Degenerate orbitals and ferromagnetism on a graph of ten sites and 16 bonds

N electrons have the one-particle Hamiltonian T for each spin, and a repulsion U > 0 on every site. Find the lowest eigenvalue E₀ and all ground states for
  (a) T = (c₁†c₂ + c₁†c₃ + c₁†c₄ + c₂†c₃ + c₂†c₅ + c₃†c₄ + c₃†c₅ + c₄†c₆ + c₅†c₇ − 2c₆†c₈ + 4c₆†c₉ + c₇†c₈ + 2c₇†c₁₀ − 2c₈†c₉ + 2c₈†c₁₀ + c₉†c₁₀ + h.c.) + 3c₆†c₆ + 3c₉†c₉ + 3c₁₀†c₁₀; N = 2
  (b) T = (c₁†c₂ + c₁†c₃ + c₁†c₄ + c₂†c₃ + c₂†c₅ + c₃†c₄ + c₃†c₅ + c₄†c₆ + c₅†c₇ − 2c₆†c₈ − 2c₆†c₉ + c₇†c₈ − c₇†c₁₀ + c₈†c₉ − c₈†c₁₀ + c₉†c₁₀ + h.c.) + 3c₆†c₆; N = 2
  (c) T = (c₁†c₂ + c₁†c₃ + c₁†c₄ + c₂†c₃ + c₂†c₅ + c₃†c₄ + c₃†c₅ + c₄†c₆ + c₅†c₇ + c₆†c₈ + c₆†c₉ + c₇†c₈ + c₇†c₁₀ + c₈†c₉ + c₈†c₁₀ + c₉†c₁₀ + h.c.); N = 2
  (d) T = (c₁†c₂ + c₁†c₃ + c₁†c₄ − c₂†c₃ + c₂†c₅ + c₃†c₄ − c₃†c₅ + c₄†c₆ − c₅†c₇ + c₆†c₈ + c₆†c₉ + c₇†c₈ + c₇†c₁₀ + c₈†c₉ + c₈†c₁₀ − c₉†c₁₀ + h.c.); N = 3

(a) With b = c₁ + c₂, c₁ + c₃ + c₄, c₂ + c₃ + c₅, c₄ + c₆, c₅ + c₇, 2c₆ − c₈ + 2c₉, c₇ + c₈ + 2c₁₀, c₉ + c₁₀, Σ b†b has T's hoppings and the diagonal (2, 2, 2, 2, 2, 5, 2, 2, 5, 5). So T = Σ b†b − 2Σ c†c, and as the squares and the repulsion are nonnegative, E₀ ≥ −2N = −4. Equality requires that no site is doubly occupied, and that all electrons are in orbitals that every b annihilates. These are spanned by
  φ₁ = (3, −3, −1, −2, 4, 2, −4, 4, 0, 0)
  φ₂ = (3, −3, −1, −2, 4, 2, −4, 0, −2, 2)
Filling each with spin up reaches the bound. Sites 8 and 10 belong to one orbital each, so in a ground state each orbital has just one electron. Where two orbitals overlap, avoiding double occupancy then makes their spins symmetric (Mielke and Tasaki). Some of the overlaps link φ₁ and φ₂ at site 1, so the ground states are one multiplet of spin 1, at E₀ = −4.

(b) With b = c₁ + c₂, c₁ + c₃ + c₄, c₂ + c₃ + c₅, c₄ + c₆, c₅ + c₇, 2c₆ − c₈ − c₉, c₇ + c₈ − c₁₀, c₉ + c₁₀, Σ b†b has T's hoppings and the diagonal (2, 2, 2, 2, 2, 5, 2, 2, 2, 2). So T = Σ b†b − 2Σ c†c, and E₀ ≥ −2N = −4. The null orbitals are
  φ₁ = (3, −3, −1, −2, 4, 2, −4, 4, 0, 0)
  φ₂ = (−3, 3, 1, 2, −4, −2, 4, 0, −4, 4)
Sites 8 and 10 belong to one orbital each. Some of the overlaps link φ₁ and φ₂ at site 1, so the ground states are one multiplet of spin 1, at E₀ = −4.

(c) With b = c₁ + c₂, c₁ + c₃ + c₄, c₂ + c₃ + c₅, c₄ + c₆, c₅ + c₇, c₆ + c₈ + c₉, c₇ + c₈ + c₁₀, c₉ + c₁₀, Σ b†b has T's hoppings and the diagonal (2, 2, 2, 2, 2, 2, 2, 2, 2, 2). So T = Σ b†b − 2Σ c†c, and E₀ ≥ −2N = −4. The null orbitals are
  φ₁ = (0, 0, −1, 1, 1, −1, −1, 1, 0, 0)
  φ₂ = (1, −1, 0, −1, 1, 1, −1, 0, −1, 1)
Sites 8 and 10 belong to one orbital each. Some of the overlaps link φ₁ and φ₂ at site 4, so the ground states are one multiplet of spin 1, at E₀ = −4.

(d) With b = c₁ + c₂, c₁ + c₃ + c₄, c₂ − c₃ + c₅, c₄ + c₆, c₅ − c₇, c₆ + c₈ + c₉, c₇ + c₈ + c₁₀, c₉ − c₁₀, Σ b†b has T's hoppings and the diagonal (2, 2, 2, 2, 2, 2, 2, 2, 2, 2). So T = Σ b†b − 2Σ c†c, and E₀ ≥ −2N = −6. The null orbitals are
  φ₁ = (−1, 1, 1, 0, 0, 0, 0, 0, 0, 0)
  φ₂ = (−1, 1, 0, 1, −1, −1, −1, 1, 0, 0)
  φ₃ = (−1, 1, 0, 1, −1, −1, −1, 0, 1, 1)
Sites 3, 8 and 10 belong to one orbital each. Some of the overlaps link φ₁ and φ₂ at site 1; φ₁ and φ₃ at site 1, so the ground states are one multiplet of spin 3/2, at E₀ = −6.